A four-state model of the dipole moment μ_z of 1,3-dithiolium, bounded by hand

1,3-Dithiolium, C₃H₃S₂⁺, is the planar ring S–CH–S–CH–CH, numbered 1 to 5 in that order. The ring atoms lie on a circle in the yz plane, with z pointing from its centre to C2 and numbers increasing from +z towards +y, and outside bonds are radial. Its bonds, and their symmetric copies, are S1–C2 = 1.69, S3–C4 = 1.71, C4–C5 = 1.38 and C–H = 1.09 Å. Take the Coulomb Hamiltonian Ĥ of 6 π electrons (46 more are frozen) in 5 orbitals: π₁² π₂² π₃² of Hartree–Fock (RHF) in cc-pVDZ, and the 2 virtual π combinations closest to the STO-3G space. A is the dipole moment μ_z, Σqz over all charges q, about the centre of nuclear charge (in D).

Keep only the RHF determinant Φ and the normalized parts π₃² → π₅² of ĤΦ, π₃ → π₄ of AΦ and π₃² → π₄² of ĤΦ. In that order, rounding defines a finite model. With rows separated by semicolons, the energy above Φ's, in 0.01 Eh, is
H = [0, 9, 0, 7; 9, 78, 6, 3; 0, 6, 33, −11; 7, 3, −11, 68],
and A = −0.317 + 0.1B, with
B = [0, 0, 47, 0; 0, 70, 0, 0; 47, 0, −53, 47; 0, 0, 47, −106].
Enclose ⟨B⟩ in the lowest eigenvector ψ of H, whose eigenvalue is E₀. Bounds are rounded outwards.

The bounds on s² and 2sΔ, and the second proof's energy U, are rounded up before they are used. Widths and the percentage come from the printed numbers.

Without its first row and column, H has Gershgorin discs that start at 78 − 6 − 3 = 69, 33 − 6 − 11 = 16 and 68 − 3 − 11 = 54. By interlacing, its second eigenvalue is at least β = 16. The discs of B give −153 ≤ B ≤ 70. A trial vector with mean energy U and variance σ² is within an angle of ψ whose sine s obeys s² ≤ σ²/(σ² + (β − U)²). If B has mean b and variance Δ² in it, splitting ψ along and across it gives b − 2sΔ − s²(b + 153) ≤ ⟨B⟩ ≤ b + 2sΔ + s²(70 − b).

Φ itself has U = b = 0, σ² = 9² + 7² = 130 and Δ² = 47² = 2209. So s² ≤ 130/(130 + 16²) ≈ 0.337, 2sΔ ≤ 54.6, and ⟨B⟩ lies in [−107, 79].

First-order perturbation theory gives (1, −9/78, 0/33, −7/68), and 20 times that rounds to v = (20, −2, 0, −2). Then v·v = 408, Hv = (−32, 18, 10, −2) and Bv = (0, −140, 846, 212), so U = −672/408 ≈ −1.647059, σ² = 1452/408 − U² ≈ 0.84602, b = −144/408 ≈ −0.353 and Δ² = 780260/408 − b² ≈ 1912. So s² ≤ 0.84602/(0.84602 + 17.647²) ≈ 0.00271, 2sΔ ≤ 4.56, and ⟨B⟩ lies in [−5.4, 4.4].

Correcting each entry but the first by its residual over H_ii − U gives (20, −2 − 14.7/79.6, −10/34.6, −2 + 5.3/69.6), and 5 times that rounds to v = (100, −11, −1, −10). Then v·v = 10222, Hv = (−169, 6, 11, −2) and Bv = (−47, −770, 4283, 1013), so U = −16957/10222 ≈ −1.6588730, σ² = 28722/10222 − U² ≈ 0.057962, b = −10643/10222 ≈ −1.041 and Δ² = 19965367/10222 − b² ≈ 1952. So s² ≤ 0.057962/(0.057962 + 17.659²) ≈ 0.000186, 2sΔ ≤ 1.21, and ⟨B⟩ lies in [−2.3, 0.2].

A second proof needs no gap. If H + λB − L is positive, its mean in ψ gives λ⟨B⟩ ≥ L − E₀ ≥ L − U, with U = −1.65887 from the last v. Each L is just under the lowest eigenvalue of H + λB, found numerically, at the best of 12 round λ of each sign. For λ = 0.005 and L = −1.66736 that matrix is [1.66736, 9, 0.235, 7; 9, 80.01736, 6, 3; 0.235, 6, 34.40236, −10.765; 7, 3, −10.765, 69.13736]. Eliminating from the last row up, exactly but shown rounded, leaves [0.958626, 8.696257, 1.324932; 8.696257, 79.887184, 6.467114; 1.324932, 6.467114, 32.726201], then [0.904986, 8.434433; 8.434433, 78.6092], and finally 0.904986 − 8.434433²/78.6092 ≈ 7×10⁻⁶. All pivots are positive, so ⟨B⟩ ≥ (−1.66736 + 1.65887)/0.005 = −1.698.

For λ = −0.005 and L = −1.65522 that matrix is [1.65522, 9, −0.235, 7; 9, 79.30522, 6, 3; −0.235, 6, 34.92022, −11.235; 7, 3, −11.235, 70.18522]. Eliminating from the last row up, exactly but shown rounded, leaves [0.957067, 8.700792, 0.885535; 8.700792, 79.176988, 6.480229; 0.885535, 6.480229, 33.121761], then [0.933392, 8.527538; 8.527538, 77.909139], and finally 0.933392 − 8.527538²/77.909139 ≈ 1×10⁻⁵. All pivots are positive, so ⟨B⟩ ≤ (−1.65522 + 1.65887)/(−0.005) = −0.73.

The second proof's interval is 2.6 times narrower than the first proof's best. Together they put ⟨B⟩ in [−1.698, −0.73], and this model's ⟨A⟩ in [−0.4868, −0.39] D. Diagonalization (uncertified) gives E₀ = −1.65968, a second eigenvalue of 29.0 against β = 16, and ⟨B⟩ = −1.213, of whose size the width is 80%. With all ¹A₁ states of these orbitals, ⟨A⟩ would be −0.45; the bounds cover neither the truncation nor the rounding.